# A lower bound from local energies: 4 electrons in 4 orbitals of Zn(NH₃)H₂ with its Zn–H7 bond stretched to 3.15 Å

Zn(NH₃)H₂, trigonal planar at the metal, with its Zn–H7 bond stretched from 1.58 to 3.15 Å. Bond lengths in Å: Zn–N 2.03. We keep 4 electrons in 4 atom-centred combinations of RHF/def2-SVP orbitals, and freeze the other 38. They are 1 = sp(Zn→N), 2 = sp(N→Zn), 3 = sp(Zn→H7), 4 = s(H7). Only the Coulomb integrals (pp|qq) and the larger exchange integrals (pq|pq) are kept, and the mean field of the others is included in h. Off-diagonal elements of h that are smaller than 20 millihartree are dropped.

H = Σ h_pq E_pq + ½ Σ (pq|rs) (E_pq E_rs − δ_qr E_ps), where E_pq = a†_p↑ a_q↑ + a†_p↓ a_q↓. It is defined by these rounded integrals, in units of 10 millihartree, with h_pq = h_qp and (pq|rs) = (qp|rs) = (rs|pq). Any others are zero.
h11 = −82, h22 = −162, h33 = −76, h44 = −88, h12 = −23, h13 = −3, h14 = −2, h23 = −3, h34 = −11
(11|11) = 36, (11|22) = 34, (11|33) = 29, (11|44) = 16, (22|22) = 78, (22|33) = 23, (22|44) = 13, (33|33) = 34, (33|44) = 22, (44|44) = 53
(13|13) = 3

Proved bounds are rounded outwards, and the gaps between them come from the printed numbers. Means, estimates and other approximate numbers below are rounded one at a time, so a list of them can miss its exact total in the last digit, and one that shows as zero may just be small. The bounds and gains that are used to compare choices come from unrounded coefficients, so a proof with rounded ones can differ from them. Choices that are combined are tuned again together, so their gains do not simply add.

The aim is to bound the lowest energy E with two up and two down electrons from below, using only a guess at the sizes of the ground state's amplitudes.

## A trial state

For an upper bound use a Gutzwiller state ψ. Start from the determinant with these molecular orbitals, given as unnormalized combinations of orbitals 1 to 4:
two electrons in each of (6, 20, 1, 0) and (1, 0, 7, 20)
Expand it in occupations of the original orbitals, and multiply each term by g_p for every doubly occupied p, with g = (1, 0.75, 1, 0.45).
Let z1 be the number of electrons in orbital 1 minus one, m1 its up electrons minus its down electrons, and so on. Summing exactly over the determinants of ψ gives, after rounding,
⟨z⟩ ≈ (−0.73, 0.74, −0.41, 0.40)
⟨z²⟩ ≈ (0.76, 0.76, 0.48, 0.47)
The off-diagonal elements of h contribute −50.64 to its energy and the rest of H −303.12, both rounded up, so E ≤ −353.76.

## One square for each pair of determinants

Choose any positive number u_I for each determinant I. If H connects I and J by the element t, take the vector v = u_J |I⟩ ± u_I |J⟩, with the sign of t. The nonnegative operator |t| v v†/(u_I u_J) has that same element, and has |t| u_J/u_I and |t| u_I/u_J on its diagonal. Subtracting one of these for every such pair leaves a diagonal operator, with the values
e_I = H_II − Σ_J |H_IJ| u_J/u_I, summed over J ≠ I.
So E is at least the lowest of these local energies, which is Barta's inequality. The off-diagonal elements of H are the h_pq, for an electron that moves between p and q, and the exchange integrals (pq|pq), for two opposite spins that change places or a pair that moves. Measure the local energies from −317, the lowest H_II, and write a determinant by what each orbital holds.

Taking every u = 1 gives Gershgorin's bound.

The lowest local energies are those of these determinants, and of any with the same sum:
|0202⟩: 0 − 2·23 − 2·11 − 2·3 − 2·2 = −78
|02↑↓⟩: 1 − 2·23 − 2·11 − 2·3 − 2 = −75
|↑20↓⟩: 11 − 23 − 11 − 3·3 − 2·2 = −36
So E ≥ −317 − 78 = −395. The mean local energy, weighted by u², is about 15.08.
That mean is the energy of u itself when the signs are ignored, so no choice of u can give a bound above it.

## Improving the guess

Raising u for a determinant raises its own local energy and lowers its neighbours'. So u should grow where the local energy is lowest. Take u to be a product of factors g^f, like a Jastrow factor, where each f is a simple function of the occupations. These are the families to try:
- each orbital's charge: z1, z2, z3, z4
- Gutzwiller factors: z1², z2², z3², z4²
- spins across the strong hops: m1 m2, m3 m4
- charges across the strong hops: z1 z2, z3 z4
- both ends of a strong hop charged: z1² z2², z3² z4²
- other pairs of charges: z1 z3, z1 z4, z2 z3, z2 z4
- other coupled spins: m1 m3, m1 m4, m2 m3
A family is promising if it accounts for much of the variation in the local energy. So each round shows the share of its variance, weighted by u², that a least-squares fit gains from the family. But the bound depends only on the lowest local energies, so a family helps only if it tells those determinants from their neighbours. The last column is the lowest local energy with that family added, when all the g are tuned to make it highest (computed, not proved). We take the best by that column, for up to four rounds. After each choice we tune the g with a preference for values near 1, round them, and then adjust them in steps of 0.01 to raise the bound. That preference, as well as the rounding, can leave the bound below the value in the table.

## Round 1

| family | share of the variance | lowest local energy |
| --- | --- | --- |
| each orbital's charge | 66% | −48.7 |
| Gutzwiller factors | 12% | −60.2 |
| spins across the strong hops | 13% | −62.5 |
| charges across the strong hops | 11% | −58.4 |
| both ends of a strong hop charged | 1% | −58.4 |
| other pairs of charges | 28% | −70.7 |
| other coupled spins | 6% | −73.6 |

Take each orbital's charge. Tuning, rounding and adjusting the g gives
u = 0.66^(z1) · 1.36^(z2) · 1.12^(z4)

The lowest local energies are those of these determinants, and of any with the same sum, where the ratios are shown rounded:
|0202⟩: 0 − 46·0.4853 − 22·0.8929 − 6·0.7353 − 4·0.5893 ≈ −48.74
|02↑↓⟩: 1 − 46·0.48529 − 11·1.12000 − 11·0.89286 − 3·0.73529 − 3·0.66000 − 2·0.58929 ≈ −48.83
|↑↓↑↓⟩: 43 − 23·2.061 − 11·1.120 − 23·0.485 − 11·0.893 − 3·1.360 − 2·1.697 − 3·0.735 − 2·0.589 ≈ −48.56
So E ≥ −317 − 48.83 = −365.83. The mean local energy, weighted by u², is about −7.13.

## Round 2

| family | share of the variance | lowest local energy |
| --- | --- | --- |
| Gutzwiller factors | 15% | −43.6 |
| spins across the strong hops | 21% | −41.9 |
| charges across the strong hops | 17% | −45.6 |
| both ends of a strong hop charged | 1% | −45.6 |
| other pairs of charges | 39% | −45.1 |
| other coupled spins | 11% | −45.4 |

Take spins across the strong hops. Tuning, rounding and adjusting the g gives
u = 0.6^(z1) · 1.55^(z2) · 0.76^(z3) · 1.43^(z4) · 0.85^(m1 m2) · 0.71^(m3 m4)

The lowest local energies are those of these determinants, and of any with the same sum, where the ratios are shown rounded:
|0202⟩: 0 − 46·0.4554 − 22·0.7485 − 6·0.4903 − 4·0.4196 ≈ −42.04
|02↑↓⟩: 1 − 46·0.4554 − 11·1.3359 − 11·0.3773 − 3·0.5605 − 3·0.3481 − 2·0.2979 ≈ −42.12
|↑↓↑↓⟩: 43 − 23·2.196 − 11·1.336 − 23·0.329 − 11·0.377 − 3·1.231 − 2·1.438 − 3·0.296 − 2·0.253 ≈ −41.88
So E ≥ −317 − 42.12 = −359.12. The mean local energy, weighted by u², is about −24.42.

## Round 3

| family | share of the variance | lowest local energy |
| --- | --- | --- |
| Gutzwiller factors | 5% | −40.7 |
| charges across the strong hops | 24% | −39.6 |
| both ends of a strong hop charged | 2% | −39.7 |
| other pairs of charges | 32% | −39.0 |
| other coupled spins | 3% | −40.1 |

Take other pairs of charges. Tuning, rounding and adjusting the g gives
u = 0.68^(z1) · 1.82^(z2) · 0.67^(z3) · 1.22^(z4) · 0.85^(m1 m2) · 0.69^(m3 m4) · 1.47^(z1 z3) · 1.54^(z1 z4) · 2.2^(z2 z3) · 2.36^(z2 z4)

The lowest local energies are those of these determinants, and of any with the same sum, where the ratios are shown rounded:
|0202⟩: 0 − 46·0.4293 − 22·0.7773 − 6·0.2335 − 4·0.2474 ≈ −39.24
|02↑↓⟩: 1 − 46·0.4396 − 11·1.2865 − 11·0.3701 − 3·0.3183 − 3·0.1728 − 2·0.1630 ≈ −39.24
|2200⟩: 79 − 4·9.585 − 3·11.143 − 6·4.907 − 6·2.810 ≈ −39.07
So E ≥ −317 − 39.25 = −356.25. The mean local energy, weighted by u², is about −35.28.

## Round 4

| family | share of the variance | lowest local energy |
| --- | --- | --- |
| Gutzwiller factors | 9% | −38.2 |
| charges across the strong hops | 9% | −38.2 |
| both ends of a strong hop charged | 10% | −37.8 |
| other coupled spins | 10% | −37.9 |

Take both ends of a strong hop charged. Tuning, rounding and adjusting the g gives
u = 0.69^(z1) · 1.87^(z2) · 0.64^(z3) · 1.19^(z4) · 0.56^(m1 m2) · 0.5^(m3 m4) · 1.4^(z1 z3) · 1.89^(z1 z4) · 1.71^(z2 z3) · 2.34^(z2 z4) · 1.53^(z1² z2²) · 1.36^(z3² z4²)

The lowest local energies are those of these determinants, and of any with the same sum, where the ratios are shown rounded:
|0202⟩: 0 − 46·0.425 − 22·0.780 − 4·0.161 − 6·0.086 ≈ −37.87
|02↑↓⟩: 1 − 46·0.4307 − 11·1.2816 − 11·0.3608 − 3·0.2060 − 3·0.0799 − 2·0.0810 ≈ −37.90
|↑↓↑↓⟩: 43 − 23·2.3221 − 11·1.2644 − 23·0.3161 − 11·0.3657 − 3·0.4784 − 2·0.2555 − 2·0.0859 − 3·0.0560 ≈ −37.90
So E ≥ −317 − 37.9 = −354.9. The mean local energy, weighted by u², is about −37.39.

## Where the slack is

The bound is about 1.14 below the upper bound. In ψ the squares account for 0.73 of that, and local energies above the lowest for 0.40. Rounding accounts for the remaining 0.01. A perfect u would make all the local energies equal, and give about −354.44 (computed, not proved), which is the lowest energy if every off-diagonal element of H is made negative. The rest of the way to E is the price of ignoring the signs, which can't all be favourable around every loop of moves.

## Result

So −354.90 ≤ E ≤ −353.76 is proved for this Hamiltonian. The window is 1.14 wide (about 11 millihartree). Diagonalizing in floating point gives E ≈ −353.83, which isn't part of the proof.

# The same method for 6 electrons in 6 orbitals of V(O)H₂⁺ with its V–O bond stretched to 1.90 Å

V(O)H₂⁺, trigonal planar at the metal, with its V–O bond stretched from 1.59 to 1.90 Å. It lies in the yz plane. Bond lengths in Å: V–H4 1.68. We keep 6 electrons in 6 atom-centred combinations of RHF/def2-SVP orbitals, and freeze the other 26. They are 1 = d(V→H4), 2 = s(H4), 3 = p(O), 4 = dxz(V), 5 = px(O), 6 = dxy(V). Only the Coulomb integrals (pp|qq) and the larger exchange integrals (pq|pq) are kept, and the mean field of the others is included in h.

H = Σ h_pq E_pq + ½ Σ (pq|rs) (E_pq E_rs − δ_qr E_ps), where E_pq = a†_p↑ a_q↑ + a†_p↓ a_q↓. It is defined by these rounded integrals, in units of 10 millihartree, with h_pq = h_qp and (pq|rs) = (qp|rs) = (rs|pq). Any others are zero.
h11 = −238, h22 = −195, h33 = −298, h44 = −245, h55 = −300, h66 = −243, h12 = −15, h13 = −5, h23 = 4, h45 = −6
(11|11) = 64, (11|22) = 33, (11|33) = 27, (11|44) = 60, (11|55) = 27, (11|66) = 62, (22|22) = 69, (22|33) = 18, (22|44) = 30, (22|55) = 18, (22|66) = 31, (33|33) = 73, (33|44) = 28, (33|55) = 67, (33|66) = 27, (44|44) = 68, (44|55) = 28, (44|66) = 63, (55|55) = 76, (55|66) = 26, (66|66) = 69
(35|35) = 4, (46|46) = 3

The aim is to bound the lowest energy E with three up and three down electrons from below, using only a guess at the sizes of the ground state's amplitudes.

## A trial state

For an upper bound use a Gutzwiller state ψ. Start from the determinant with these molecular orbitals, given as unnormalized combinations of orbitals 1 to 6:
two electrons in each of (7, 10, 0, 0, 0, 0), (1, −1, 10, 0, 0, 0) and (0, 0, 0, 3, 5, 0)
Expand it in occupations of the original orbitals, and multiply each term by g_p for every doubly occupied p, with g = (0.7, 0.5, 0.8, 0.3, 0.3, 1).
Summing exactly over the determinants of ψ gives, after rounding,
⟨z⟩ ≈ (−0.08, 0.11, 0.97, −0.10, 0.10, −1.00)
⟨z²⟩ ≈ (0.28, 0.28, 0.97, 0.12, 0.12, 1.00)
The off-diagonal elements of h contribute −36.17 to its energy and the rest of H −1015.96, both rounded up, so E ≤ −1052.13.

## One square for each pair of determinants

The off-diagonal elements of H are the h_pq, for an electron that moves between p and q, and the exchange integrals (pq|pq), for two opposite spins that change places or a pair that moves. Measure the local energies from −1037, the lowest H_II, and write a determinant by what each orbital holds.

Taking every u = 1 gives Gershgorin's bound.

The lowest local energies are those of these determinants, and of any with the same sum:
|0↑2↑↓↓⟩: 3 − 15 − 2·6 − 2·5 − 4 − 3 = −41
|↑↓2↑↓0⟩: 8 − 2·15 − 2·6 − 5 − 4 = −43
|↑↓↓02↑⟩: 9 − 2·15 − 2·6 − 2·5 = −43
So E ≥ −1037 − 43 = −1080. The mean local energy, weighted by u², is about 71.93.

## Improving the guess

Take u to be a product of factors g^f, like a Jastrow factor, where each f is a simple function of the occupations. These are the families to try:
- each orbital's charge: z1, z2, z3, z4, z5, z6
- Gutzwiller factors: z1², z2², z3², z4², z5², z6²
- spins across the strong hops: m1 m2, m1 m3, m4 m5
- charges across the strong hops: z1 z2, z1 z3, z4 z5
- both ends of a strong hop charged: z1² z2², z1² z3², z4² z5²
- other pairs of charges: z1 z4, z1 z6, z2 z4, z2 z6, z3 z5, z4 z6
- other coupled spins: m2 m3, m3 m5, m4 m6
The last column is the lowest local energy with that family added, when all the g are tuned to make it highest (computed, not proved).

## Round 1

| family | share of the variance | lowest local energy |
| --- | --- | --- |
| each orbital's charge | 80% | −40.3 |
| Gutzwiller factors | 7% | −34.2 |
| spins across the strong hops | 1% | −38.0 |
| charges across the strong hops | 2% | −36.0 |
| both ends of a strong hop charged | 3% | −36.6 |
| other pairs of charges | 10% | −43.0 |
| other coupled spins | 1% | −42.8 |

Take Gutzwiller factors. Tuning, rounding and adjusting the g gives
u = 1.08^(z1²) · 0.66^(z2²) · 0.93^(z3²) · 1.01^(z4²) · 1.01^(z5²)

The lowest local energies are those of these determinants, and of any with the same sum, where the ratios are shown rounded:
|0↑2↑↓↓⟩: 3 − 12·1.0201 − 10·0.9956 − 15·0.6111 − 3·1.0000 − 4·0.7097 ≈ −34.20
|↑↓2↑↓0⟩: 8 − 30·0.7128 − 12·1.0201 − 5·1.1613 − 4·0.7097 ≈ −34.27
|022↑↓0⟩: 30 − 30·1.4029 − 12·1.0201 − 10·0.9956 ≈ −34.28
So E ≥ −1037 − 34.29 = −1071.29. The mean local energy, weighted by u², is about 67.25.

## Round 2

| family | share of the variance | lowest local energy |
| --- | --- | --- |
| each orbital's charge | 82% | −26.7 |
| spins across the strong hops | 1% | −32.1 |
| charges across the strong hops | 2% | −32.5 |
| both ends of a strong hop charged | 0% | −32.5 |
| other pairs of charges | 12% | −31.2 |
| other coupled spins | 0% | −33.5 |

Take each orbital's charge. Tuning, rounding and adjusting the g gives
u = 1.01^(z1²) · 0.62^(z2²) · 0.58^(z3²) · 0.75^(z4²) · 0.81^(z5²) · 0.7^(z1) · 0.85^(z2) · 1.77^(z3) · 0.71^(z4) · 1.71^(z5) · 0.8^(z6)

The lowest local energies are those of these determinants, and of any with the same sum, where the ratios are shown rounded:
|↑↓2↑↓0⟩: 8 − 15·0.76039 − 6·1.46313 − 15·0.51569 − 5·0.68868 − 4·0.51335 − 6·0.25224 ≈ −26.93
|↑↓↓02↑⟩: 9 − 15·0.76 − 12·0.68 − 15·0.52 − 5·1.48 − 5·0.23 ≈ −26.91
|0↑22↓0⟩: 9 − 6·2.6011 − 15·0.5055 − 10·0.6751 − 3·1.2696 − 4·0.5133 ≈ −26.80
So E ≥ −1037 − 26.94 = −1063.94. The mean local energy, weighted by u², is about 6.36.

## Round 3

| family | share of the variance | lowest local energy |
| --- | --- | --- |
| spins across the strong hops | 3% | −24.7 |
| charges across the strong hops | 7% | −26.0 |
| both ends of a strong hop charged | 1% | −25.5 |
| other pairs of charges | 40% | −21.2 |
| other coupled spins | 1% | −25.6 |

Take other pairs of charges. Tuning, rounding and adjusting the g gives
u = 0.61^(z2²) · 0.65^(z3²) · 0.78^(z4²) · 0.78^(z5²) · 0.59^(z1) · 0.9^(z2) · 1.92^(z3) · 0.56^(z4) · 2.36^(z5) · 0.77^(z6) · 0.97^(z1 z4) · 1.23^(z1 z6) · 1.16^(z2 z4) · 1.53^(z2 z6) · 0.45^(z3 z5) · 0.67^(z4 z6)

The lowest local energies are those of these determinants, and of any with the same sum, where the ratios are shown rounded:
|↑↓2↑↓0⟩: 8 − 15·0.7481 − 15·0.4974 − 6·0.7730 − 6·0.4788 − 5·0.3844 − 4·0.2875 ≈ −21.27
|↑↓↓02↑⟩: 9 − 15·0.778 − 15·0.478 − 12·0.390 − 5·0.923 − 5·0.458 ≈ −21.43
|202↑↓0⟩: 53 − 30·2.0104 − 8·0.7727 − 6·0.9245 − 6·0.4004 ≈ −21.44
So E ≥ −1037 − 21.45 = −1058.45. The mean local energy, weighted by u², is about 2.04.

## Round 4

| family | share of the variance | lowest local energy |
| --- | --- | --- |
| spins across the strong hops | 5% | −19.3 |
| charges across the strong hops | 1% | −21.2 |
| both ends of a strong hop charged | 0% | −20.3 |
| other coupled spins | 0% | −20.3 |

Take spins across the strong hops. Tuning, rounding and adjusting the g gives
u = 1.37^(z1²) · 0.79^(z2²) · 0.65^(z3²) · 0.79^(z4²) · 0.83^(z5²) · 0.57^(z1) · 0.85^(z2) · 2.06^(z3) · 0.54^(z4) · 2.31^(z5) · 0.8^(z6) · 1.01^(z1 z4) · 1.3^(z1 z6) · 1.16^(z2 z4) · 1.61^(z2 z6) · 0.45^(z3 z5) · 0.69^(z4 z6) · 0.57^(m1 m2) · 0.93^(m1 m3) · 0.81^(m4 m5)

The lowest local energies are those of these determinants, and of any with the same sum, where the ratios are shown rounded:
|0↑2↓↑↓⟩: 0 − 6·1.0326 − 15·0.3867 − 5·0.5862 − 4·0.5015 − 6·0.2732 − 5·0.1904 ≈ −19.52
|↑↑↓02↓⟩: 9 − 5·2.387 − 12·0.440 − 5·0.885 − 4·1.060 − 4·0.662 ≈ −19.53
|↑↑↓↓20⟩: 9 − 5·3.07 − 4·1.47 − 5·0.69 − 6·0.32 − 4·0.48 ≈ −19.52
So E ≥ −1037 − 19.53 = −1056.53. The mean local energy, weighted by u², is about 0.61.

## Where the slack is

The bound is about 4.40 below the upper bound. In ψ the squares account for 1.78 of that, and local energies above the lowest for 2.62. A perfect u would give about −1052.62 (computed, not proved), which is the lowest energy if every off-diagonal element of H is made negative. That is E itself, to these digits, so the fermions' signs cost nothing here.

## Result

So −1056.53 ≤ E ≤ −1052.13 is proved for this Hamiltonian. The window is 4.40 wide (about 44 millihartree). Diagonalizing in floating point gives E ≈ −1052.62, which isn't part of the proof.